The ground-state spin of Cr₇Fe₇ as a ring of 7 with a dangling site on each vertex

Sites 1…7 are Cr³⁺ (s = 3/2); sites 8…14 are Fe³⁺ (s = 5/2). H = Σ J Sᵢ·Sⱼ over 14 bonds (model values, cm⁻¹):
J = 12 on 1–8, 2–9, 3–10, 4–11, 5–12, 6–13, 7–14
J = 10 on 1–2, 1–7, 2–3, 3–4, 4–5, 5–6, 6–7
Without diagonalizing, which total spin from 0 to 28 has the least energy E(S)? M is the total Sᶻ.

Bounds are rounded outwards (lower ones down, upper ones up). Differences and the percentage come from the printed bounds.

Lieb–Mattis fails on the loop 1–2–3–4–5–6–7–1, with its 7 antiferromagnetic bonds. A best collinear state turns 2, 4, 6, 7, 8, 10, 12 down and frustrates 6–7, for an energy −472.5 + 2×22.5 = −427.5 and |M| = 1. A matrix-product state certifies E(0) ≤ −548.65. Any sector with a lower bound above that is out.

Split H − 14M into solvable pieces and their symmetry images, whose minima add up to a lower bound. S(A) sums the spins on the sites A, and a ⊗ b → c gives the sizes of two spins and of their sum. M′ is a piece's own M:
  7 S₁·S₈ − 14M′ is least at 3/2 ⊗ 5/2 → 1: 7×(−5.25) − 14×1 = −50.75; likewise S₂·S₉, S₃·S₁₀, S₄·S₁₁, S₅·S₁₂, S₆·S₁₃ and S₇·S₁₄
  5 S₁·S(2,7,8) is least at 3/2 ⊗ 11/2 → 4: 5×(−9.75) = −48.75 [7 images]
Bonds in several pieces get their full J: 2×5 = 10 on 1–2; 7 + 5 = 12 on 1–8 (and bonds equivalent by symmetry). The pieces' fields total 14 on every site. The sum is −7×50.75 − 7×48.75 = −696.5, so at M = S, E(S) ≥ −696.5 + 14S. That reaches −548.65 at S ≈ 10.56, and excludes S ≥ 11.

A moment bound minimizes ⟨H⟩ requiring only ⟨O†O⟩ ≥ 0 for spin polynomials O of a given degree (at degree 3, scalars and vectors on connected sites), and that S² acts as S(S+1) in the moments used. Optimality adds two facts about a sector's lowest state: ⟨[H, Sᵢ·Sⱼ×Sₖ]⟩ = 0, and ⟨[O, [H, O]]⟩ ≥ 0 for O = Σ c Sᵢ·Sⱼ. Certified bounds on E(S) (costs are for S = 0), with a dash where one wasn't run:
S | multiplets | degree 1 (10 moments, <0.1 s) ≥ | degree 2 (344, 0.5 s) ≥ | + optimality (344, 0.7 s) ≥ | + degree 3 (638, 1 s) ≥ | trial ≤
0 | 5,385,804 | −717.68 | −552.01 | −551.72 | −549.69 | −548.65
1 | 1.6×10⁷ | −716.62 | −551.32 | −551.01 | −548.95 | −547.08
2 | 2.5×10⁷ | −714.48 | −549.79 | −549.48 | −547.30 | –
3 | 3.1×10⁷ | −711.24 | −547.32 | – | – | –
4 | 3.5×10⁷ | −706.88 | −543.79 | – | – | –
5 | 3.7×10⁷ | −701.33 | −539.23 | – | – | –
6 | 3.6×10⁷ | −694.53 | −533.55 | – | – | –
7 | 3.3×10⁷ | −686.41 | −526.63 | – | – | –
8 | 2.9×10⁷ | −676.86 | −518.33 | – | – | –
9 | 2.4×10⁷ | −665.76 | −508.44 | – | – | –
10 | 1.9×10⁷ | −652.95 | −496.61 | – | – | –
The spins not listed are already excluded.

Degree 1 removes none; degree 2 removes S = 3 to 10; optimality removes none; degree 3 removes S = 2. E(0) is enclosed to 1.04 cm⁻¹ (0.19% of 548.65). The bounds don't decide between S = 0 and 1. The trial energy for S = 1 is 1.57 cm⁻¹ above that for 0, and E(1) is enclosed to 1.87.

Uncertified, symmetrized ⟨Sᵢ·Sⱼ⟩ at S = 0 in the last relaxation (trial state in brackets), for one bond of each symmetry class: −2.00 (−1.99) on 1–2, −4.88 (−4.87) on 1–8.